Choosing N-representability conditions beyond P, Q and G: 6 electrons in 6 orbitals of the molecule O=C=CS

The molecule C₂H₂OS (SMILES O=C=CS, with its heavy atoms numbered from the left). Bond lengths in Å: O–C2 1.16; C2–C3 1.30; C3–S 1.79. We keep 6 electrons in 6 localized RHF/6-31G orbitals, and freeze the other 32. Filled in the mean field: 1 = σ(C2–C3), 2 = σ(C3–S), 3 = π(C2–C3). Empty: 4 = π*(O–C2–C3), 5 = σ*(C3–S), 6 = σ*(C2–C3).

H = Σ h_pq E_pq + ½ Σ (pq|rs)(E_pq E_rs − δ_qr E_ps), where E_pq = a_p†a_q + b_p†b_q, and a and b annihilate up and down electrons. Our bounds are for this finite model, defined by these rounded integrals, with h_pq = h_qp, (pq|rs) = (qp|rs) = (rs|pq) and all others zero. Repulsion integrals under 10 were replaced by their mean field. All energies are in millihartree.
h11 = −3538, h22 = −2866, h33 = −2673, h44 = −2173, h55 = −2064, h66 = −2172, h12 = −136, h15 = −32, h16 = 144, h23 = 7, h25 = −449, h26 = 71, h34 = −153, h45 = 12, h46 = 14, h56 = 44
(11|11) = 760, (11|22) = 394, (11|33) = 523, (11|44) = 512, (11|55) = 382, (11|66) = 696, (22|22) = 585, (22|33) = 391, (22|44) = 339, (22|55) = 519, (22|66) = 426, (33|33) = 477, (33|44) = 447, (33|55) = 372, (33|66) = 521, (44|44) = 497, (44|55) = 324, (44|66) = 514, (55|55) = 505, (55|66) = 418, (66|66) = 699
(12|12) = 18, (13|13) = 68, (14|14) = 30, (15|15) = 18, (16|16) = 142, (23|23) = 24, (24|24) = 15, (25|25) = 129, (26|26) = 20, (34|34) = 121, (35|35) = 15, (36|36) = 31, (45|45) = 12, (46|46) = 40, (56|56) = 24
(11|15) = −11, (11|16) = 23, (11|25) = 114, (11|26) = −32, (11|34) = −23, (11|56) = −12, (22|12) = 26, (22|15) = 27, (22|16) = −66, (22|25) = 51, (22|34) = 84, (33|16) = −23, (33|25) = 101, (33|26) = −14, (33|34) = 32, (44|16) = 37, (44|25) = 84, (44|26) = −17, (44|34) = −42, (55|12) = 19, (55|15) = 21, (55|16) = −75, (55|25) = 46, (55|34) = 85, (66|16) = −10, (66|25) = 132, (66|26) = −22, (66|34) = 10
(12|15) = 16, (12|16) = −13, (12|25) = 10, (12|26) = −10, (12|34) = 10, (12|56) = −14, (13|14) = −16, (13|23) = 15, (13|24) = 15, (13|45) = 12, (13|46) = −47, (14|36) = −25, (14|46) = 15, (15|26) = −11, (15|56) = −16, (16|25) = −40, (16|34) = −100, (16|56) = −10, (23|24) = 16, (23|35) = 17, (23|36) = −10, (23|45) = 15, (24|35) = 13, (24|45) = 12, (24|46) = −10, (25|34) = 40, (26|34) = 10, (26|56) = 19, (34|56) = 11, (35|45) = 13

How cheaply can we bound the energy E of the lowest singlet to within 0.15? The variational 2-RDM (two-electron reduced density matrix) lower bound, or bootstrap, is a semidefinite program. Its unknowns are the one- and two-body moments (expectation values), and it minimizes ⟨H⟩ under conditions that the true state meets. The moments that it finds, the minimizer, need not be those of any state. They can be taken real, and averaged over spin rotations. We start with the sum rules ⟨N⟩ = 6, ⟨E_pq N⟩ = 6⟨E_pq⟩ and ⟨S²⟩ = 0, and with ⟨O†O⟩ ≥ 0 for every O that removes two electrons (the P condition), adds two (Q) or moves one (G). At each step we try further conditions, going on to larger ones, up to a limit, if none gains much. We shortlist them by their results, and from that list keep the cheapest that meets the target, or else the cheapest that gains at least half as much as the best.

For orbital 1, say, α1 = a1†a1, β1 = b1†b1, α1′ = 1 − α1, n1 = E11, m1 = 2 − n1, S1 is its spin, and z1, s1 and d1 project on zero, single and double occupation. A configuration lists the number of electrons in each orbital. The upper bound comes from a trial state, here the lowest singlet eigenvector, at −11374.459. Its main configurations, with their weights rounded down, are 222000 96.2%, 220200 1.5%, 202020 0.76%, 121101 0.63%, 211110 0.21%, 022002 0.20%. Numbers are computed in floating point unless they are called proved. Proved bounds are rounded outwards. Unproved energies and gains can be off by 1 in their last digit, as we round them so that they add up. Working uses the printed numbers, an expectation value given without working uses the unrounded moments, and a 0 may be a small number rounded.

Step 1. P, Q and G give −11377.835, which leaves a gap of 3.376. We show a few of the moments, rounded, in units of 10⁻⁴. We mostly pick ones that differ a lot from the trial state's, or that a test below depends on.
moment | meaning | trial state | minimizer
d5 | σ*(C3–S) doubly occupied | 81 | 99
d6 | σ*(C2–C3) doubly occupied | 24 | 31
m3n5 | holes in π(C2–C3) times electrons in σ*(C3–S) | 35 | 98
n5n6 | electrons in σ*(C3–S) times electrons in σ*(C2–C3) | 9 | 62
S3·S6 | spin correlation of π(C2–C3) and σ*(C2–C3) | 16 | 23
S4·S6 | spin correlation of π*(O–C2–C3) and σ*(C2–C3) | −27 | −42
E41E63 | electrons from σ(C2–C3) to π*(O–C2–C3) and from π(C2–C3) to σ*(C2–C3) | −146 | −8
Against the trial state, the minimizer changes the terms of H that move no electrons by +4.71. Among the others, it saves most on moving two electrons from σ(C2–C3) and π(C2–C3) to π*(O–C2–C3) and σ*(C2–C3) (−2.60), then a pair from σ(C3–S) to σ*(C3–S) (−1.75), then a pair from σ(C2–C3) to σ*(C2–C3) (−0.96).
With K = n4 + n5 + n6 electrons excited, ⟨K(K − 1)⟩/⟨K⟩ would be 1 for double excitations alone. It is 1.03 in the trial state and 1.35 in the minimizer, whose excitations come in larger bunches.

Erdahl's T1 condition is ⟨O†O + OO†⟩ ≥ 0 for any sum O of products of three annihilators. The three-body terms cancel. T2 is like T1, but for products of a creator followed by two annihilators. The negative eigenvalues of the whole T1 matrix, over spin orbitals, add up to −631 in those units, with most weight on products of the orbitals 245 (11%), 136 (10%), 235 (9%) and 256 (7%). Those of T2 add up to −2796, led by 3†25 (3%), 4†16 (3%), 2†25 (3%) and 5†25 (3%).

To find the numbered tests, we scan thousands of simple inequalities at the minimizer, and pick a few that it breaks, favouring short ones with a large estimated gain. For contrast, we sometimes add one that it meets.

(1) The spin of π(C2–C3) can couple to σ*(C2–C3) only while that holds one electron, and S3·S6 is −¾ in a singlet and ¼ in a triplet. So S3·S6 ≤ ¼ s6.
⟨¼ s6 − S3·S6⟩ = ¼(70) − 23 = −5.5, which is impossible. The trial state gives 2.6. Mixing in 5.5/8.1 ≈ 68% of the trial state would repair it, so alone it can close at most that much of the gap.

(2) The spin of σ*(C2–C3) can't pair fully with σ(C2–C3) and π*(O–C2–C3) at once. They have spin j ≤ 1, and its product with a spin ½ is at least −(j + 1)/2. So S6·(S1 + S4) ≥ −s6.
⟨s6 + S1·S6 + S4·S6⟩ = 70 + (−43) + (−42) = −15, which is impossible. The trial state gives 5.7.

(3) An odd number of electrons in π*(O–C2–C3) leaves a net spin. With Y = n4 − 1 and T = S4 + 2 S5, Y + 2Tz is odd, so its square is at least 1, and averaging over rotations gives 3Y² + 4T² ≥ 3.
⟨Y²⟩ = ⟨1 − n4 + 2 d4⟩ = 10000 − 471 + 2(177) = 9883
⟨T²⟩ = ⟨¾ s4 + 3 s5 + 4 S4·S5⟩ = ¾(117) + 3(17) + 4(−21) ≈ 55
⟨3Y² + 4T² − 3⟩ = 3(9883) + 4(55) − 30000 = −131, which is impossible. The trial state gives 119.

Braces limit O to some orbitals. Three sets in braces give the orbitals for each of O's three factors. Doublet or quartet limits O to that spin. We can ask that a few orbitals have a positive reduced density matrix, with only the electron numbers and spins that the other orbitals can complete. Its higher moments are new unknowns, shared with any other condition on those orbitals. A triangle inequality says that the probabilities of an occupation pattern on three spin orbitals and of its opposite have a nonnegative sum.
A condition's cost is its number of Lagrange multipliers: one for an equation or inequality, and r(r + 1)/2 for each spin block with r rows, which makes 2034 for P, Q and G. Its least eigenvalue is that of its matrix at the current minimizer, in the moments' units, with a row for each distinct product of operators. Its gain is the rise in the bound when we add it and solve again. A density matrix has a row for each allowed state. Higher moments are chosen to make the least eigenvalue as large as possible, even where kept conditions share them.
To search for good orbitals for a type of condition, we estimate the gains of many choices, solve with up to three of the most promising, and list the best. Other candidates may just take the orbitals of a numbered test. In all we solve with 18 conditions, and list 11.
condition | cost | least eigenvalue | gain
(1) alone | 1 | – | 0.027
density matrix of {4,5} | 15 | −1.3 | 0.030
(1) for every choice of orbitals | 30 | – | 0.029
(3) for every choice of orbitals | 30 | – | 0.030
T1 on {2,5,6} | 37 | −9.1 | 0.147
(2) for every choice of orbitals | 60 | – | 0.179
density matrix of {1,4,6} | 105 | −0.69 | 0.341
T2 on {2,5}†{2,5}{3,4} | 172 | −20 | 0.582
doublet T1 on {2,3}{4,5}{2,3,4,6} | 253 | −15 | 0.499
density matrices of {1,4,6}, {2,4,5} and {2,5,6} | 315 | −1.1 | 0.688
all triangle inequalities | 440 | −5.3 | 0.130
We keep T2 on {2,5}†{2,5}{3,4}, and the gap falls to 2.794.

Step 2.
moment | meaning | trial state | minimizer
d6 | σ*(C2–C3) doubly occupied | 24 | 32
m2n6 | holes in σ(C3–S) times electrons in σ*(C2–C3) | 13 | 74
n5n6 | electrons in σ*(C3–S) times electrons in σ*(C2–C3) | 9 | 70
E12E65 | electrons from σ(C3–S) to σ(C2–C3) and from σ*(C3–S) to σ*(C2–C3) | 5 | 35
E41E63 | electrons from σ(C2–C3) to π*(O–C2–C3) and from π(C2–C3) to σ*(C2–C3) | −146 | −68
⟨K(K − 1)⟩/⟨K⟩ is 1.38, against 1.03 in the trial state.

The negative eigenvalues of T1 add up to −675, led by 136 (9%), 245 (8%), 256 (6%) and 146 (6%). Those of T2 add up to −2805, led by 3†25 (3%), 4†16 (3%), 4†25 (3%) and 1†25 (3%).

(4) W = 3 S1·S6 − 5 S3·S6 vanishes unless σ*(C2–C3) has an unpaired electron. If only orbital 1 has one too, W ≥ −9/4, and if only 3 has, W ≥ −5/4. If both have, W is −½ in the quartet and −3 or 4 in the doublets. So W ≥ −3 s6.
⟨3 s6 + 3 S1·S6 − 5 S3·S6⟩ = 3(70) + 3(−42) − 5(22) = −26, which is impossible. The trial state gives 19.4.

(5) This tests the amplitude for moving two electrons from σ(C3–S) and σ*(C3–S) to σ(C2–C3) and σ*(C2–C3) with the T1 operators u = a1a3b6, v = a2a3b5 and w = b1a3a6, writing (u,v) for ⟨u†v + vu†⟩.
(u,u) = ⟨α1α3β6 + α1′α3′β6′⟩ = ⟨½ n6 + ¼ m1m3 − ¼ m1n6 − ¼ m3n6 + ⅓ S1·S3 − ⅓ S1·S6 − ⅓ S3·S6⟩ = ½(134) + ¼(109) − ¼(192) − ¼(115) + ⅓(−33) − ⅓(−42) − ⅓(22) ≈ 13.2
(v,v) = ⟨α2α3β5 + α2′α3′β5′⟩ = ⟨½ n5 + ¼ m2m3 − ¼ m2n5 − ¼ m3n5 + ⅓ S2·S3 − ⅓ S2·S5 − ⅓ S3·S5⟩ = ½(208) + ¼(91) − ¼(379) − ¼(92) + ⅓(−18) − ⅓(−9) − ⅓(5) ≈ 4.3
(w,w) = ⟨β1α3α6 + β1′α3′α6′⟩ = ⟨½ n6 + ¼ m1m3 − ¼ m1n6 − ¼ m3n6 − ⅓ S1·S3 − ⅓ S1·S6 + ⅓ S3·S6⟩ = ½(134) + ¼(109) − ¼(192) − ¼(115) − ⅓(−33) − ⅓(−42) + ⅓(22) ≈ 50
(u,v) = ⟨a1†b6†b5a2⟩ = ⟨⅓ E12E65 + ⅙ E62E15⟩ = ⅓(35) + ⅙(14) = 14
(u,w) = ⟨−a1†b6†b1a6⟩ = ⟨⅔ S1·S6⟩ = ⅔(−42) = −28
(v,w) = ⟨−a6†b1†b5a2⟩ = ⟨−⅙ E12E65 − ⅓ E62E15⟩ = −⅙(35) − ⅓(14) = −10.5
For O = 2u − 2v + w, (O,O) = 4(13.2) + 4(4.3) + 50 − 8(14) + 4(−28) − 4(−10.5) = −62, which is impossible. The trial state gives 21.6. So alone it can close at most 62/83.6 ≈ 74% of the gap.

Occupation probabilities are only the diagonal of a density matrix: each pattern of up and down electrons on the orbitals gets a nonnegative probability.
We solve with 18 conditions, and list 9.
condition | cost | least eigenvalue | gain
(5) alone | 1 | – | 0.126
occupation probabilities of {1,4,6} | 36 | −0.06 | 0.001
T2 on {3,4}†{6}{1,2,6} | 65 | −8.5 | 0.062
density matrix of {2,5,6} | 105 | −0.86 | 0.207
(4) for every choice of orbitals | 120 | – | 0.019
T1 on {1,2,5,6} | 220 | −18 | 0.449
T1 on {4,5}{4,6}{1,2,3} | 276 | −17 | 0.681
density matrices of {1,4,6}, {2,4,5} and {2,5,6} | 315 | −0.86 | 0.491
all triangle inequalities | 440 | −0.88 | 0.001
The last addition has cut the gain of all triangle inequalities from 0.130 to 0.001. We keep T1 on {1,2,5,6}, and the gap falls to 2.345.

Step 3.
moment | meaning | trial state | minimizer
m1n6 | holes in σ(C2–C3) times electrons in σ*(C2–C3) | 159 | 180
m2n4 | holes in σ(C3–S) times electrons in π*(O–C2–C3) | 35 | 99
m3n5 | holes in π(C2–C3) times electrons in σ*(C3–S) | 35 | 106
m3n6 | holes in π(C2–C3) times electrons in σ*(C2–C3) | 82 | 123
E61E43 | electrons from σ(C2–C3) to σ*(C2–C3) and from π(C2–C3) to π*(O–C2–C3) | 1449 | 1514
⟨K(K − 1)⟩/⟨K⟩ is 1.32, against 1.03 in the trial state.

The negative eigenvalues of T1 add up to −387, led by 136 (15%), 245 (12%), 235 (8%) and 146 (7%).

(6) An odd number of electrons in σ(C2–C3), π(C2–C3) and σ*(C2–C3) leaves a net spin. With Y = m1 + m3 − n6 − 1 and T = S1 + S3 + S6, Y + 2Tz is odd, so 3Y² + 4T² ≥ 3.
⟨Y²⟩ = ⟨1 − m1 − m3 + 3 n6 + 2 z1 + 2 z3 + 2 d6 + 2 m1m3 − 2 m1n6 − 2 m3n6⟩ = 9873
⟨T²⟩ = ⟨¾ s1 + ¾ s3 + ¾ s6 + 2 S1·S3 + 2 S1·S6 + 2 S3·S6⟩ = 75
⟨3Y² + 4T² − 3⟩ = 3(9873) + 4(75) − 30000 = −81, which is impossible. The trial state gives 36. So alone it can close at most 81/117 ≈ 69% of the gap.

(7) X = m1 + n5 − m2 − n6 takes integer values, so X² ≥ X.
⟨X⟩ = ⟨m1 + n5 − m2 − n6⟩ = 131 + 205 − 199 − 132 = 5
⟨X²⟩ = ⟨m1 + m2 + n5 + n6 + 2 z1 + 2 z2 + 2 d5 + 2 d6 − 2 m1m2 + 2 m1n5 − 2 m1n6 − 2 m2n5 + 2 m2n6 − 2 n5n6⟩ = 131 + 199 + 205 + 132 + 2(32) + 2(86) + 2(88) + 2(30) − 2(41) + 2(36) − 2(180) − 2(365) + 2(38) − 2(44) = 27
⟨½X(X − 1)⟩ = ½(27) − ½(5) = 11, so it holds. The trial state gives 23.9.

We solve with 18 conditions, and list 10.
condition | cost | least eigenvalue | gain
(6) alone | 1 | – | 0.027
(7) alone | 1 | – | 0.000
(6) for every choice of orbitals | 20 | – | 0.065
density matrix of {1,3,6} | 105 | −0.94 | 0.226
T1 on {1,3,4,6} | 220 | −13 | 0.406
doublet T1 on {2,6}{3,4}{1,5,6} | 253 | −15 | 0.441
T1 on {4,5}{4,6}{1,2,3} | 276 | −11 | 0.584
T1 on {2,6}{3,4}{1,2,5} | 308 | −15 | 0.588
density matrices of {1,3,6}, {1,4,6} and {3,4,6} | 315 | −0.98 | 0.296
all triangle inequalities | 440 | −3.3 | 0.065
The last addition has raised the gain of all triangle inequalities from 0.001 to 0.065. We keep T1 on {1,3,4,6}, and the gap falls to 1.939.

Step 4.
moment | meaning | trial state | minimizer
m2n4 | holes in σ(C3–S) times electrons in π*(O–C2–C3) | 35 | 97
m3n4 | holes in π(C2–C3) times electrons in π*(O–C2–C3) | 755 | 791
m3n5 | holes in π(C2–C3) times electrons in σ*(C3–S) | 35 | 105
n4n5 | electrons in π*(O–C2–C3) times electrons in σ*(C3–S) | 31 | 92
E61E43 | electrons from σ(C2–C3) to σ*(C2–C3) and from π(C2–C3) to π*(O–C2–C3) | 1449 | 1491
Against the trial state, the minimizer changes the terms of H that move no electrons by +3.06. Among the others, it saves most on moving two electrons from σ(C2–C3) and π(C2–C3) to π*(O–C2–C3) and σ*(C2–C3) (−0.90), then a pair from π(C2–C3) to π*(O–C2–C3) (−0.59), then a pair from σ(C2–C3) to σ*(C2–C3) (−0.56).
⟨K(K − 1)⟩/⟨K⟩ is 1.28, against 1.03 in the trial state.

The negative eigenvalues of T1 add up to −307, led by 235 (10%), 245 (8%), 146 (8%) and 136 (6%). Those of T2 add up to −1325, led by 4†25 (5%), 3†25 (4%), 5†25 (3%) and 2†34 (3%).

(8) This tests the amplitude for moving two electrons from σ(C3–S) and π*(O–C2–C3) to π(C2–C3) and σ*(C3–S) with the T1 operators u = a2b4a5, v = a3a4b4, w = a1a4b6 and x = a3a5b5.
(u,u) = ⟨α2β4α5 + α2′β4′α5′⟩ = ⟨½ m2 − ¼ m2n4 − ¼ m2n5 + ¼ n4n5 − ⅓ S2·S4 + ⅓ S2·S5 − ⅓ S4·S5⟩ = 8
(v,v) = ⟨α3α4β4 + α3′α4′β4′⟩ = ⟨½ m3 + d4 − ½ m3n4⟩ = 9
(w,w) = ⟨α1α4β6 + α1′α4′β6′⟩ = ⟨½ m1 − ¼ m1n4 − ¼ m1n6 + ¼ n4n6 + ⅓ S1·S4 − ⅓ S1·S6 − ⅓ S4·S6⟩ = 50
(x,x) = ⟨α3α5β5 + α3′α5′β5′⟩ = ⟨½ m3 + d5 − ½ m3n5⟩ = 264
(u,v) = ⟨−a2†a5†a4a3⟩ = ⟨−⅙ E23E54 + ⅙ E53E24⟩ = −1
(u,w) = 0
(u,x) = ⟨−a3†b5†b4a2⟩ = ⟨−⅓ E32E54 − ⅙ E52E34⟩ = 42
(v,w) = ⟨a1†b6†b4a3⟩ = ⟨⅓ E13E64 + ⅙ E63E14⟩ = 18
(v,x) = ⟨a5†b5†b4a4⟩ = ⟨½ E54²⟩ = 40
(w,x) = 0
For O = 3u + 3v − w − x, (O,O) = 9(8) + 9(9) + 50 + 264 + 18(−1) − 6(0) − 6(42) − 6(18) − 6(40) + 2(0) = −151, which is impossible. The trial state gives 66. So alone it can close at most 151/217 ≈ 70% of the gap.

We solve with 31 conditions, and list 12. From a long list like this one we also drop some at random, but never the best of all.
condition | cost | least eigenvalue | gain
(8) alone | 1 | – | 0.153
(8) with any coefficients | 10 | −7.5 | 0.180
doublet T1 on {2,3}{2,3}{4,5} | 36 | −7.6 | 0.147
density matrix of {1,4,5} | 105 | −0.77 | 0.115
T2 on {2,3}†{2,3}{4,5} | 172 | −11 | 0.137
T1 on {2,6}{3,4}{1,2,5} | 308 | −6.9 | 0.416
T2 on {2,3,4,5}†{5}{2,3,4,5} | 484 | −10 | 0.176
T1 on {1,4,5}{2,3,4}{1,2,3,5} | 721 | −13 | 0.313
T1 on {1,2,3,4,6} | 875 | −6.1 | 0.487
T2 on {1,2,3,4}†{2,3}{2,4,5} | 1200 | −12 | 0.220
doublet T1 on {2,3,5}{1,2,4,5}{1,3,4,5,6} | 1711 | −14 | 0.868
T1 on {2,3,5}{1,2,4,5}{1,3,4,5,6} | 1901 | −14 | 1.022
We keep doublet T1 on {2,3,5}{1,2,4,5}{1,3,4,5,6}, and the gap falls to 1.071.

Step 5. The unit is now 10⁻⁵.
moment | meaning | trial state | minimizer
m1m2 | holes in σ(C2–C3) times holes in σ(C3–S) | 99 | 286
m1n6 | holes in σ(C2–C3) times electrons in σ*(C2–C3) | 1586 | 1690
m3n6 | holes in π(C2–C3) times electrons in σ*(C2–C3) | 815 | 878
n5n6 | electrons in σ*(C3–S) times electrons in σ*(C2–C3) | 91 | 280
E61E43 | electrons from σ(C2–C3) to σ*(C2–C3) and from π(C2–C3) to π*(O–C2–C3) | 14488 | 14813

The negative eigenvalues of T1 add up to −516, led by 146 (23%), 235 (11%), 136 (11%) and 245 (9%).

(9) This tests the amplitude for moving two electrons from σ(C3–S) and π*(O–C2–C3) to π(C2–C3) and σ*(C2–C3) with the T1 operators u = a1a3a6, v = a2a3a5 and w = a1a2a4.
(u,u) = ⟨α1α3α6 + α1′α3′α6′⟩ = ⟨½ n6 + ¼ m1m3 − ¼ m1n6 − ¼ m3n6 + ⅓ S1·S3 + ⅓ S1·S6 + ⅓ S3·S6⟩ = 5
(v,v) = ⟨α2α3α5 + α2′α3′α5′⟩ = ⟨½ n5 + ¼ m2m3 − ¼ m2n5 − ¼ m3n5 + ⅓ S2·S3 + ⅓ S2·S5 + ⅓ S3·S5⟩ = 3
(w,w) = ⟨α1α2α4 + α1′α2′α4′⟩ = ⟨½ n4 + ¼ m1m2 − ¼ m1n4 − ¼ m2n4 + ⅓ S1·S2 + ⅓ S1·S4 + ⅓ S2·S4⟩ = 2070
(u,v) = ⟨a1†a6†a5a2⟩ = ⟨⅙ E12E65 − ⅙ E62E15⟩ = 11
(u,w) = ⟨a3†a6†a4a2⟩ = ⟨⅙ E32E64 − ⅙ E62E34⟩ = −140
(v,w) = ⟨−a3†a5†a4a1⟩ = ⟨−⅙ E31E54 + ⅙ E51E34⟩ = 4
For O = 12u − 9v + w, (O,O) = 144(5) + 81(3) + 2070 − 216(11) + 24(−140) − 18(4) = −2775, which is impossible. The trial state gives 1076. So alone it can close at most 2775/3851 ≈ 72% of the gap.

We solve with 11 conditions, and list 7.
condition | cost | least eigenvalue | gain
(9) alone | 1 | – | 0.049
(9) with any coefficients | 6 | −13 | 0.053
occupation probabilities of {1,4,5} | 36 | 0.90 | 0.000
density matrices of {1,2,3}, {1,2,4} and {1,4,5} | 315 | −3.6 | 0.046
T1 on {3,4}{1,2,5,6}{1,2,5,6} | 606 | −30 | 0.240
density matrix of {1,2,5,6} | 860 | −1.9 | 0.377
T1 on {2,3,5}{1,2,4,5}{1,3,4,5,6} | 1901 | −22 | 0.154
We keep T1 on {3,4}{1,2,5,6}{1,2,5,6}, and the gap falls to 0.831.

Step 6. The unit is now 10⁻⁴.
moment | meaning | trial state | minimizer
m3 | holes in π(C2–C3) | 435 | 449
n4 | electrons in π*(O–C2–C3) | 434 | 447
m1n5 | holes in σ(C2–C3) times electrons in σ*(C3–S) | 12 | 25
E43² | a pair from π(C2–C3) to π*(O–C2–C3) | −2512 | −2548
E61E43 | electrons from σ(C2–C3) to σ*(C2–C3) and from π(C2–C3) to π*(O–C2–C3) | 1449 | 1482

The negative eigenvalues of T1 add up to −29, led by 116 (10%), 156 (10%), 344 (9%) and 346 (7%). Those of T2 add up to −218, led by 4†34 (5%), 3†34 (4%), 3†16 (4%) and 3†14 (4%).

T2′ extends T2 by letting each of its two squares add its own single annihilators, on any of the same orbitals, to O.
We solve with 16 conditions, and list 10.
condition | cost | least eigenvalue | gain
all triangle inequalities | 440 | 1.3 | 0.000
doublet T1 on {1,4,6}{2,4,6}{1,2,3,6} | 595 | −1.4 | 0.035
density matrix of {1,2,5,6} | 860 | −0.11 | 0.175
T1 on {1,2,3,4,6} | 875 | −1.6 | 0.062
density matrices of {1,2,5,6} and {2,3,4,6} | 1720 | −0.11 | 0.324
doublet T1 | 2485 | −2.8 | 0.199
all of T1 | 2695 | −2.8 | 0.199
T2′ on {1,2,5,6} | 2928 | −2.4 | 0.039
T2 on {1,2,3,4,6}†{1,2,3}{3,4,6} | 4475 | −3.8 | 0.110
T2′ on {1,2,3,4,6} | 10455 | −6.3 | 0.258
We keep the density matrix of {1,2,5,6}, and the gap falls to 0.656.

Step 7.
moment | meaning | trial state | minimizer
m3 | holes in π(C2–C3) | 435 | 445
n4 | electrons in π*(O–C2–C3) | 434 | 444
m3n4 | holes in π(C2–C3) times electrons in π*(O–C2–C3) | 755 | 776
E13E64 | electrons from π(C2–C3) to σ(C2–C3) and from π*(O–C2–C3) to σ*(C2–C3) | 37 | 39
E61E43 | electrons from σ(C2–C3) to σ*(C2–C3) and from π(C2–C3) to π*(O–C2–C3) | 1449 | 1484
Against the trial state, the minimizer changes the terms of H that move no electrons by +1.45. Among the others, it saves most on moving two electrons from σ(C2–C3) and π(C2–C3) to π*(O–C2–C3) and σ*(C2–C3) (−0.68), then a pair from π(C2–C3) to π*(O–C2–C3) (−0.38), then two electrons from σ(C2–C3) and σ(C3–S) to σ*(C3–S) and σ*(C2–C3) (−0.29).

The negative eigenvalues of T1 add up to −20, led by 344 (13%), 144 (10%), 116 (8%) and 346 (8%). Those of T2 add up to −132, led by 4†34 (8%), 3†34 (6%), 3†14 (6%) and 4†36 (6%).

(10) This tests the amplitude for moving two electrons from π(C2–C3) and π*(O–C2–C3) to σ(C2–C3) and σ*(C2–C3) with the T1 operators u = a3a4b4, v = a1a4b6, w = a1b4a6 and x = a3a5b5.
(u,u) = ⟨α3α4β4 + α3′α4′β4′⟩ = ⟨½ m3 + d4 − ½ m3n4⟩ = 5
(v,v) = ⟨α1α4β6 + α1′α4′β6′⟩ = ⟨½ m1 − ¼ m1n4 − ¼ m1n6 + ¼ n4n6 + ⅓ S1·S4 − ⅓ S1·S6 − ⅓ S4·S6⟩ = 50
(w,w) = ⟨α1β4α6 + α1′β4′α6′⟩ = ⟨½ m1 − ¼ m1n4 − ¼ m1n6 + ¼ n4n6 − ⅓ S1·S4 + ⅓ S1·S6 − ⅓ S4·S6⟩ = 10
(x,x) = ⟨α3α5β5 + α3′α5′β5′⟩ = ⟨½ m3 + d5 − ½ m3n5⟩ = 287
(u,v) = ⟨a1†b6†b4a3⟩ = ⟨⅓ E13E64 + ⅙ E63E14⟩ = 14
(u,w) = ⟨−a1†a6†a4a3⟩ = ⟨−⅙ E13E64 + ⅙ E63E14⟩ = −6
(u,x) = ⟨a5†b5†b4a4⟩ = ⟨½ E54²⟩ = 22
(v,w) = ⟨−a4†b6†b4a6⟩ = ⟨⅔ S4·S6⟩ = −19
(v,x) = 0
(w,x) = 0
For O = 12u − 3v + w − x, (O,O) = 144(5) + 9(50) + 10 + 287 − 72(14) + 24(−6) − 24(22) − 6(−19) + 6(0) − 2(0) = −99, which is impossible. The trial state gives 76.

We solve with 12 conditions, and list 9.
condition | cost | least eigenvalue | gain
(10) with any coefficients | 10 | −0.66 | 0.005
occupation probabilities of {1,2,3} | 36 | 0.06 | 0.000
T1 on {1,3}{4,5}{4,5,6} | 157 | −0.72 | 0.006
density matrix of {2,3,4,6} | 860 | −0.05 | 0.149
density matrices of {1,3,4,6} and {2,3,4,6} | 1720 | −0.07 | 0.258
density matrices of {1,2,5,6} and {2,3,4,6} | 1720 | −0.05 | 0.149
doublet T1 | 2485 | −2.8 | 0.115
all of T1 | 2695 | −2.8 | 0.115
all of T2 | 27531 | −6.8 | 0.590
We keep all of T2, and the gap falls to 0.066.

These seven additions cost 31320, and meet the target. Leaving out each addition in turn would lose 0.000, 0.000, 0.000, 0.000, 0.000, 0.011 and 0.590. So doublet T1 on {2,3,5}{1,2,4,5}{1,3,4,5,6}, the costliest that the target can spare, could now be dropped, which would save 1711 and leave a gap of 0.066. For comparison, P, Q and G would leave 0.632 with all of T1 at a cost of 2695, or 0.077 with all of T2′ at a cost of 30201.

For the conditions that we kept, the Lagrange multipliers write H as a constant plus terms with nonnegative expectation values (a sum-of-squares certificate, too long to print). Rounding them and the trial state, checking in exact arithmetic and rounding the result outwards proves −11374.526 ≤ E ≤ −11374.459.
Evaluating the certificate in the trial state shows where the remaining gap is, rounded so as to add up: 0.001 in Q, 0.032 in G, 0.008 in the density matrix of {1,2,5,6} and 0.025 in all of T2. The other conditions have under 0.001 each.